8 to 32 fermions held together by a linear potential in two dimensions

N identical fermions move in the two-dimensional continuum at zero total momentum, with H = Σpᵢ²/2m + Σv(rᵢⱼ) over all pairs and v(r) = r. Units are ħ = m = 1. They have three spin states. Bound the bottom E of the spectrum when these hold 3 + 3 + 2, 6 + 3 + 2 or 16 + 10 + 6 particles.

Bounds are rounded outwards (lower ones down, upper ones up), with each boson energy in the summary rounded up. Gaps come from the printed numbers.

Pairs. At zero total momentum H is the sum over pairs of ap² + v with a = 2/N (Hall–Post), so an even pair is above that operator's lowest even level, and an odd pair above its lowest odd one. Even pairs outnumber odd ones by at most Σ(column − row) over the Young diagram whose columns are the spin populations.
Stars. H is also half the sum, over each choice of a central particle, of the others moving independently around it in ap² + v with a = 1/(N − 1) (Lévy-Leblond). They must fill its levels by Pauli's rule. Let Fₙ be the sum of the lowest n states; labels such as 1p count the levels within a partial wave. A spin state with n particles then contributes [(N − n)Fₙ + nFₙ₋₁]/2.
Upper bounds come from determinants of oscillator orbitals, the lowest being exp(−r²/2s), filled in the order x, y, xx, xy, …. With Q quanta, their internal kinetic energy is (Q + (N − 1))/2s, and their potential energy is a sum of Talmi integrals Iₖ, the means of v in the densities r²ᵏ exp(−r²/2s). As v is concave in r², any tangent α + λr² lies above it, and that solvable problem bounds E from the same side (envelope theory).

N = 3 + 3 + 2. At a = 1/4 the even and odd levels are at least 1.094 and 1.809. The diagram gives 0, so at least 14 of the 28 pairs are odd, and E ≥ 14 × 1.094 + 14 × 1.809 ≥ 40.64. At a = 1/7 the lowest states are at or above 0.908 (1s) and 1.501 (1p ×2), so E ≥ 5 F₃ + 6 F₂ + F₁ = 5 × 3.910 + 6 × 2.409 + 1 × 0.908 ≥ 34.91. The determinant has Q = 5 and ⟨H⟩ = 6/s + 12I₀ + 12I₁ + 4I₂. At s = 0.402, I₀, I₁, … ≈ 0.7946, 1.192, 1.490, so ⟨H⟩ ≈ 14.93 + 29.80 and E ≤ 44.73. The tangent at r = 1.14 has α ≈ 0.5700 and λ ≈ 0.4386, so E ≤ 28α + 12√(16λ) ≤ 47.75.

N = 6 + 3 + 2. At a = 2/11 the even and odd levels are at least 0.984 and 1.627. The diagram gives −12, so on average at least 33.5 of the 55 pairs are odd, and E ≥ 21.5 × 0.984 + 33.5 × 1.627 ≥ 75.66. At a = 1/10 the lowest states are at or above 0.806 (1s), 1.333 (1p ×2), 1.703 (2s) and 1.771 (1d ×2), so E ≥ 2.5 F₆ + 3 F₅ + 4 F₃ + 6 F₂ + F₁ = 2.5 × 8.717 + 3 × 6.946 + 4 × 3.472 + 6 × 2.139 + 1 × 0.806 ≥ 70.15. The determinant has Q = 11 and ⟨H⟩ = 10.5/s + 17I₀ + 29I₁ − (9/2)I₂ + (27/2)I₃. At s = 0.348, I₀, I₁, … ≈ 0.73935, 1.1090, 1.3863, 1.6173, so ⟨H⟩ ≈ 30.17 + 60.33 and E ≤ 90.50. The tangent at r = 1.17 has α ≈ 0.5850 and λ ≈ 0.4274, so E ≤ 55α + 21√(22λ) ≤ 96.57.

N = 16 + 10 + 6. At a = 1/16 the even and odd levels are at least 0.689 and 1.139. The diagram gives −158, so at least 327 of the 496 pairs are odd, and E ≥ 169 × 0.689 + 327 × 1.139 ≥ 488.8. At a = 1/31 the lowest states are at or above 0.553 (1s), 0.914 (1p ×2), 1.168 (2s), 1.215 (1d ×2), 1.430 (2p ×2), 1.482 (1f ×2), 1.645 (3s), 1.675 (2d ×2), 1.728 (1g ×2) and 1.867 (3p ×2), so E ≥ 8 F₁₆ + 8 F₁₅ + 11 F₁₀ + 5 F₉ + 13 F₆ + 3 F₅ = 8 × 22.121 + 8 × 20.254 + 11 × 11.803 + 5 × 10.321 + 13 × 5.979 + 3 × 4.764 ≥ 612.4. The determinant has Q = 73 and ⟨H⟩ ≈ 52/s + 1161.9 √s. At s = 0.2, ⟨H⟩ ≈ 260.00 + 519.62 and E ≤ 779.7. The tangent at r = 1.12 has α ≈ 0.5600 and λ ≈ 0.4464, so E ≤ 496α + 104√(64λ) ≤ 833.7.

Summary. The first bound puts every pair in the even level. The gap is between the best lower bound and the upper one, relative to the trial state's kinetic energy.
N | no Pauli rule | parity | stars | upper bound | gap
3 + 3 + 2 | 30.63 | 40.64 | 34.91 | 44.73 | 27% (parity)
6 + 3 + 2 | 54.12 | 75.66 | 70.15 | 90.50 | 49% (parity)
16 + 10 + 6 | 341.7 | 488.8 | 612.4 | 779.7 | 64% (stars)
Subtracting the energy of a Gaussian state of as many bosons proves that antisymmetry costs at least 40.64 − 30.76 = 9.88 for N = 8, 75.66 − 54.33 = 21.33 for N = 11 and 612.4 − 343.3 = 269.1 for N = 32.